Temple and Lehmann bounds for a Song–Lin-type potential for strangeonium in the p wave

In the continuum in three dimensions, H = −2∇² + V(r), in GeV and GeV⁻¹, for two quarks of mass 0.5, with V(r) = −0.6/√r + 0.5√r. Bound the lowest level E with ℓ = 1, using N-term polynomials in r times r² e^(−0.4r) or in r² times r² e^(−0.035r²) as reduced radial functions. Errors are relative to the kinetic energy.

Bounds are rounded outwards (lower ones down, upper ones up), and Temple's parameter ρ is rounded down. Errors and the gap come from the printed numbers.

Temple's bound, E ≥ ⟨H⟩ − σ²/(ρ − ⟨H⟩) with σ² = ⟨H²⟩ − ⟨H⟩², follows from (H − E)(H − ρ) ≥ 0. It needs a ρ above ⟨H⟩ and no higher than the rest of this sector's spectrum. Interval arithmetic shows V + 4/r² ≥ 2.0082 + 0.0238/sinh²(0.1r) − 1.42305 sech²(0.1r). That Pöschl–Teller potential, a constant plus 2[α²s(s − 1)/sinh²(αr) − α²b(b + 1) sech²(αr)] with α = 0.1, s = 1.7 and b = 7.95, adds 2[−α²(b − s − 2n)²] to that constant for n nodes. It therefore has its second level at 2.0082 + 2[−(0.1·4.25)²] ≈ 1.6470, so take ρ = 1.64. For reference, node counting gives 1.25581920 < E < 1.25581921, with a kinetic energy near 0.358. The tables give the N-term Ritz upper bound, that state's variance and Temple bound, and Lehmann's lower bound. Brackets give errors from the middle of the node count's interval.

For u = r² e^(−0.4r), Hu/u = 3.2/r − 0.6/√r − 0.32 + 0.5√r. ⟨1/r⟩ = 1/5 = 0.2, ⟨1/√r⟩ = 7√5 √π/64 ≈ 0.4334889 and ⟨√r⟩ = 315√5 √π/512 ≈ 2.438375, so ⟨H⟩ ≈ 1.2790942. The square is 10.24/r² − 3.84/r^(3/2) − 1.688/r + 3.584/√r − 0.4976 − 0.32√r + 0.25r, so ⟨H²⟩ ≈ 0.546133 − 0.380479 − 0.337600 + 1.553624 − 0.497600 − 0.780280 + 1.562500 ≈ 1.666298 and σ² ≈ 0.030216. Temple subtracts 0.030216/0.36091 ≈ 0.08372.
With u normalized and ru added, the matrices of 1, H and H² are S ≈ [[1, 6.25], [6.25, 46.875]], H ≈ [[1.27909, 8.11889], [8.11889, 65.0448]] and G ≈ [[1.6663, 10.6137], [10.6137, 92.4046]]. From the unrounded entries, Ritz's equation is λ² − 3.01007λ + 2.21210 ≈ 0. Lehmann's bound, the best Temple bound in the span, is the root below ρ of det(G − ρH − λ(H − ρS)), here λ² − 4.63141λ + 4.19428 ≈ 0.
N | Ritz | its σ² | its Temple bound | Lehmann
1 | 1.2791 (6.5%) | 0.0302 | 1.195 (17%) | 1.195 (17%)
2 | 1.275 (5.4%) | 0.0418 | 1.160 (27%) | 1.234 (6.1%)
3 | 1.2621 (1.8%) | 0.00966 | 1.236 (5.5%) | 1.2535 (0.65%)
4 | 1.25629 (0.13%) | 0.000749 | 1.2543 (0.42%) | 1.25504 (0.22%)
6 | 1.255942 (0.034%) | 0.000555 | 1.2544 (0.40%) | 1.25545 (0.10%)
8 | 1.25582084 (0.00046%) | 9.56×10⁻⁶ | 1.255795 (0.0068%) | 1.255805 (0.0040%)
At N = 8 (0.1 s), the Ritz state's innermost 1% of probability carries 67% of σ², and its outermost 1% carries 19%. The node count's ρ = 1.665 would take Lehmann's bound to 1.2558120 (0.0020%).

For u = r² e^(−0.035r²), Hu/u = −0.6/√r + 0.7 + 0.5√r − 0.0098r². ⟨1/√r⟩ ≈ 0.4383989, ⟨√r⟩ ≈ 2.352190 and ⟨r²⟩ = 250/7 ≈ 35.71429, so ⟨H⟩ ≈ 1.263056. The square is 0.36/r − 0.84/√r − 0.11 + 0.7√r + 0.25r + 0.01176r^(3/2) − 0.01372r² − 0.0098r^(5/2) + 0.00009604r⁴, so ⟨H²⟩ ≈ 0.071650 − 0.368255 − 0.110000 + 1.646533 + 1.421624 + 0.165715 − 0.490000 − 0.905593 + 0.171500 ≈ 1.603174 and σ² ≈ 0.007864. Temple subtracts 0.007864/0.3769 ≈ 0.02086.
Adding r²u gives S ≈ [[1, 35.7143], [35.7143, 1785.71]], H ≈ [[1.26306, 45.2489], [45.2489, 2493.37]] and G ≈ [[1.60317, 57.677], [57.677, 3577.53]]. From the unrounded entries, Ritz's equation is λ² − 2.972851λ + 2.159529 ≈ 0. Lehmann's is λ² − 3.262280λ + 2.509363 ≈ 0.
N | Ritz | its σ² | its Temple bound | Lehmann
1 | 1.2631 (2.0%) | 0.00786 | 1.242 (3.9%) | 1.242 (3.9%)
2 | 1.2630 (2.0%) | 0.00782 | 1.242 (3.9%) | 1.242 (3.9%)
3 | 1.25695 (0.32%) | 0.00252 | 1.2503 (1.5%) | 1.2518 (1.1%)
4 | 1.25660 (0.22%) | 0.00195 | 1.2515 (1.2%) | 1.2520 (1.1%)
6 | 1.25602 (0.056%) | 0.000784 | 1.2539 (0.54%) | 1.2541 (0.48%)
8 | 1.255892 (0.020%) | 0.000403 | 1.25484 (0.27%) | 1.25491 (0.25%)
At N = 8 (0.1 s), the Ritz state's innermost 1% of probability carries 59% of σ², and its outermost 1% carries 6%.

With ρ = 1.64, the tables give at best 1.255805 ≤ E ≤ 1.25582084, a gap of 0.0044%.